Ground-state bootstrap of a chain of double wells

On the whole of ℝ⁴, with ħ = 1, H = ½(p_x² + p_y² + p_z² + p_w²) + V and
  V = −0.5(x² + y² + z² + w²) + 0.5(x⁴ + y⁴ + z⁴ + w⁴) + 0.25[(x − y)² + (y − z)² + (z − w)²] − 0.25x².
Bound the ground energy E₀ on both sides.

Bounds, including derived ones, are rounded outwards (lower ones down, upper ones up). Widths and growth factors come from the printed numbers, and keep two significant digits.

Expanded, V = 0.5x⁴ + 0.5y⁴ + 0.5z⁴ + 0.5w⁴ − 0.5x² − 0.5xy − 0.5yz − 0.5zw − 0.25w². The ground state is invariant under (x, y, z, w) → (−x, −y, −z, −w). The partial derivatives of V are
  V_x = 2x³ − x − 0.5y
  V_y = 2y³ − 0.5x − 0.5z
  V_z = 2z³ − 0.5y − 0.5w
  V_w = 2w³ − 0.5z − 0.5w
Stationarity, ⟨[H, O]⟩ = 0, gives
  O = xp_x: ⟨p_x²⟩ = 2⟨x⁴⟩ − ⟨x²⟩ − 0.5⟨xy⟩
  O = yp_y: ⟨p_y²⟩ = 2⟨y⁴⟩ − 0.5⟨xy⟩ − 0.5⟨yz⟩
  O = zp_z: ⟨p_z²⟩ = 2⟨z⁴⟩ − 0.5⟨yz⟩ − 0.5⟨zw⟩
  O = wp_w: ⟨p_w²⟩ = 2⟨w⁴⟩ − 0.5⟨zw⟩ − 0.5⟨w²⟩
  O = xp_y − yp_x: −2⟨x³y⟩ + 2⟨xy³⟩ − 0.5⟨x²⟩ + ⟨xy⟩ − 0.5⟨xz⟩ + 0.5⟨y²⟩ = 0
  O = xp_z − zp_x: −2⟨x³z⟩ + 2⟨xz³⟩ − 0.5⟨xy⟩ + ⟨xz⟩ − 0.5⟨xw⟩ + 0.5⟨yz⟩ = 0
So E₀ = ⟨ε⟩, with ε = 1.5x⁴ + 1.5y⁴ + 1.5z⁴ + 1.5w⁴ − x² − xy − yz − zw − 0.5w².

Every state has ⟨O†O⟩ ≥ 0, and the ground state also has ⟨O†[H, O]⟩ ≥ 0, as O cannot lower its energy. For O = ∂_x + W, with a polynomial W, these are ⟨P⟩ ≥ 0 and ⟨N⟩ ≥ 0, where
  P = xV_x + W² − W_x, N = ½V_xx − 2WV_x + 0.5|∇W|², and likewise in the other variables.

From below:
  O = ∂_x + 0.7x − 0.3y: P₁ = 2x⁴ − 0.51x² − 0.92xy + 0.09y² − 0.7
  O = ∂_y − 0.3x + y − 0.3z: P₂ = 2y⁴ + 0.09x² − 1.1xy + 0.18xz + y² − 1.1yz + 0.09z² − 1
  O = ∂_z − 0.3y + z − 0.3w: P₃ = 2z⁴ + 0.09y² − 1.1yz + 0.18yw + z² − 1.1zw + 0.09w² − 1
  O = ∂_w − 0.3z + 0.9w: P₄ = 2w⁴ + 0.09z² − 1.04zw + 0.31w² − 0.9
  ε − 0.5P₁ − 0.5P₂ − 0.5P₃ − 0.5P₄ = 0.5x⁴ + 0.5y⁴ + 0.5z⁴ + 0.5w⁴ − 0.79x² + 0.01xy − 0.09xz − 0.59y² + 0.1yz − 0.09yw − 0.59z² + 0.07zw − 0.7w² + 1.8
This is 0.62 plus a sum of squares, whose exact Gram matrix has size 10.
Hence E₀ ≥ 0.62.

From above:
  O = ∂_x + 2.3x − 0.1y: N₅ = −9.2x⁴ + 0.4x³y + 7.6x² + 2.1xy − 0.1y² + 2.15
  O = ∂_y − 0.1x + 2.2y: N₆ = 0.4xy³ − 8.8y⁴ − 0.1x² + 2.2xy − 0.1xz + 3y² + 2.2yz + 2.425
  O = ∂_z + 2.2z − 0.1w: N₇ = −8.8z⁴ + 0.4z³w + 2.2yz − 0.1yw + 3z² + 2.2zw − 0.1w² + 2.425
  O = ∂_w − 0.1z + 2.2w: N₈ = 0.4zw³ − 8.8w⁴ − 0.1z² + 2.1zw + 5.2w² + 2.175
  −ε − 0.18N₅ − 0.23N₆ − 0.23N₇ − 0.21N₈ = 0.156x⁴ − 0.072x³y − 0.092xy³ + 0.524y⁴ + 0.524z⁴ − 0.092z³w − 0.084zw³ + 0.348w⁴ − 0.345x² + 0.116xy + 0.023xz − 0.672y² − 0.012yz + 0.023yw − 0.669z² + 0.053zw − 0.569w² − 1.95925
This is −3 plus a sum of squares, whose exact Gram matrix has size 10.
Hence E₀ ≤ 3.

Give weight 1 to x, y, z and w and weight 2 to each momentum. Both conditions, for all O up to a total weight, and stationarity, for products of two such O, form a semidefinite program in the moments. Its least and greatest ⟨H⟩ bound E₀, and its duals are checked exactly. The width between the bounds is relative to the zero-point energy, E₀ − min V ≈ 2.43.

constraints | free moments | lower | upper | width | seconds
⟨V⟩ with position moments only | 45 | −0.6517 | none | — | 0.05
weight 2, without ⟨O†[H, O]⟩ ≥ 0 | 39 | 0.91 | none | — | 0.07
weight 2 (19 operators) | 39 | 0.91 | 2.82 | 0.79 | 0.1
weight 3 (55 operators) | 143 | 1.767 | 1.92 | 0.063 | 4

Trial states give E₀ ≤ 1.825 (Hartree product) and E₀ ≤ 1.781 (20 oscillator states a variable).

With constraints left out at weight 3, each bound's distance from the opposite end of the best interval, [1.767, 1.781], grows by the factor in brackets:

restriction | lower | upper
no O above weight 2 mixes variables | 1.764 (×1.2) | 1.95 (×1.2)
⟨O†O⟩ only without momenta | 0.02 (×130) | 2.77 (×6.6)
⟨O†O⟩ only to weight 2 | 0.91 (×62) | 2.82 (×6.9)
no O of weight 3 acts on z | 1.59 (×14) | 2.15 (×2.5)
no O of weight 3 acts on w | 1.56 (×16) | 2.16 (×2.6)

The same constraints bound other means. The further columns are uncertified.

mean of | certified at weight 3 | a loose optimum at weight 2, without ⟨O†[H, O]⟩ ≥ 0 | Hartree product state
x² | [0.419, 0.508] | 0.80 | 0.45
y² | [0.358, 0.401] | 0.61 | 0.36
z² | [0.357, 0.395] | 0.59 | 0.36
w² | [0.383, 0.430] | 0.65 | 0.40
xy | [0.042, 0.113] | 0.26 | 0 within 10⁻⁴
zw | [0.037, 0.085] | 0.20 | 0 within 10⁻⁴
yw | [−0.012, 0.043] | 0.092 | 0 within 10⁻⁴
x⁴ | [0.526, 0.619] | 0.65 | 0.52
p_x² | [0.589, 0.681] | 0.36 | 0.59

The covariance of x and y is in [0.042, 0.113], so they are correlated. O = x + 0.53y + 0.35z + 0.24w − 0.11x³ has zero mean, ⟨O[H, O]⟩ ≤ 0.6209 and ⟨O²⟩ ≥ 0.5528, so E₁ − E₀ ≤ 1.124 (diagonalization gives 0.937). The harmonic approximation min V + ½Σω, with min V ≈ −0.652 and ω ≈ 1.45, 1.63, 1.82, 1.98, gives 2.788, which is provably too high.